The hyperfine ground state of an organic triplet with 10 nuclei

A spin 1, S₁, has H = Σ A S₁·I (model values, MHz) with 2 × ¹H (I = 1/2, A = 24), 2 × ¹³C (I = 1/2, A = 8), 4 × ¹³C (I = 1/2, A = −40) and 2 × ¹³C (I = 1/2, A = −60). Bound the lowest energy E₀.

Bounds are rounded outwards (lower ones down, upper ones up), term by term in the sums for δ. Errors come from the printed bounds.

E₀ is at least the sum of the minima of H's parts, and for spins a ≤ b a dot product lies between −a(b+1) and ab. Nucleus by nucleus, E₀ ≥ −2×24×(1/2)×(1 + 1) − 2×8×(1/2)×(1 + 1) − 4×40×1×(1/2) − 2×60×1×(1/2) = −204.

Call the groups' total spins S₂ to S₅. A star of bonds has no sign problem, so by Perron–Frobenius the ground state has each at its largest size, K = 2×1/2 = 1 for S₂, 2×1/2 = 1 for S₃, 4×1/2 = 2 for S₄ and 2×1/2 = 1 for S₅. Lieb–Mattis gives its total spin, S = |1 + 1 − 2 − 1 − 1| = 2. The collinear state gives E₀ ≤ −1×(24×1 + 8×1 + 40×2 + 60×1) = −172, and group by group E₀ ≥ −24×1×(1 + 1) − 8×1×(1 + 1) − 40×1×2 − 60×1×1 = −204.

Slice the couplings into nested layers, each with one coupling to a sum of spins S(…):
  16 S₁·S₂ ≥ −16×1×(1 + 1) = −32
  8 S₁·S(2,3) ≥ −8×1×(2 + 1) = −24
  −40 S₁·S₄ ≥ −40×1×2 = −80
  −60 S₁·S₅ ≥ −60×1×1 = −60
So E₀ ≥ −196.

The negative couplings give at least −140, and the positive ones can be treated better. Split S₁ into 2 spins 1/2, and minimize each alone. For spin 1/2 and A > 0 the ground state has every group up and the central spin down, mixed with single flip-flops. Its energy is −ΣAK/2 − δ, where the secular equation reads δ = Σ A²K/(2ΣAK + 2δ − A). Here 2ΣAK = 64 and A²K = 24²×1 = 576, 8²×1 = 64. The right side falls with δ, so upper and lower bounds alternate, starting from half the largest A:
  δ ≤ 12 gives δ ≥ 576/64 + 64/80 ≥ 9 + 0.8 = 9.8
  δ ≥ 9.8 gives δ ≤ 576/59.6 + 64/75.6 ≤ 9.67 + 0.85 = 10.52
  δ ≤ 10.52 gives δ ≥ 576/61.04 + 64/77.04 ≥ 9.436 + 0.83 = 10.266
  δ ≥ 10.266 gives δ ≤ 576/60.532 + 64/76.532 ≤ 9.516 + 0.837 = 10.353
So E₀ ≥ −140 − 2×(64/4 + 10.353) = −192.706.

From above, couple spins of sizes a and b to c (a ⊗ b → c), step by step. In a coupled state Sᵢ acts as gᵢS(X) (projection theorem), with g = 1 at first. Joining X to Y adds the energy G times the product S(X)·S(Y), where G = Σ A gᵢgⱼ over the bonds between them:
  Align S(1,4,5) to 4: g = 1/4 for spin 1 and 1/2 for spin 2, inner bonds −40×2 − 60×1 = −140.
  Align S(2,3) to 2: g = 1/2.
  S(1,4,5) with S(2,3), 4 ⊗ 2 → 2: product (6 − 20 − 6)/2 = −10, G = 24×(1/4)×(1/2) + 8×(1/4)×(1/2) = 4, energy −40.
So E₀ ≤ −140 − 40 = −180, with S = 2.

Diagonalizing 50 states certifies −181.715 ≤ E₀ ≤ −181.714 MHz. Measured from the upper end, and relative to the 9.714 that it gains below the collinear state, the errors are 229% for nuclei, 229% for groups, 147% for layers, 113% for δ and 18% for the coupled state. At total Sᶻ = 2, ⟨Sᶻ⟩ ≈ 0.780 for S₁, −0.658 for S₂, −0.666 for S₃, 1.709 for S₄ and 0.835 for S₅.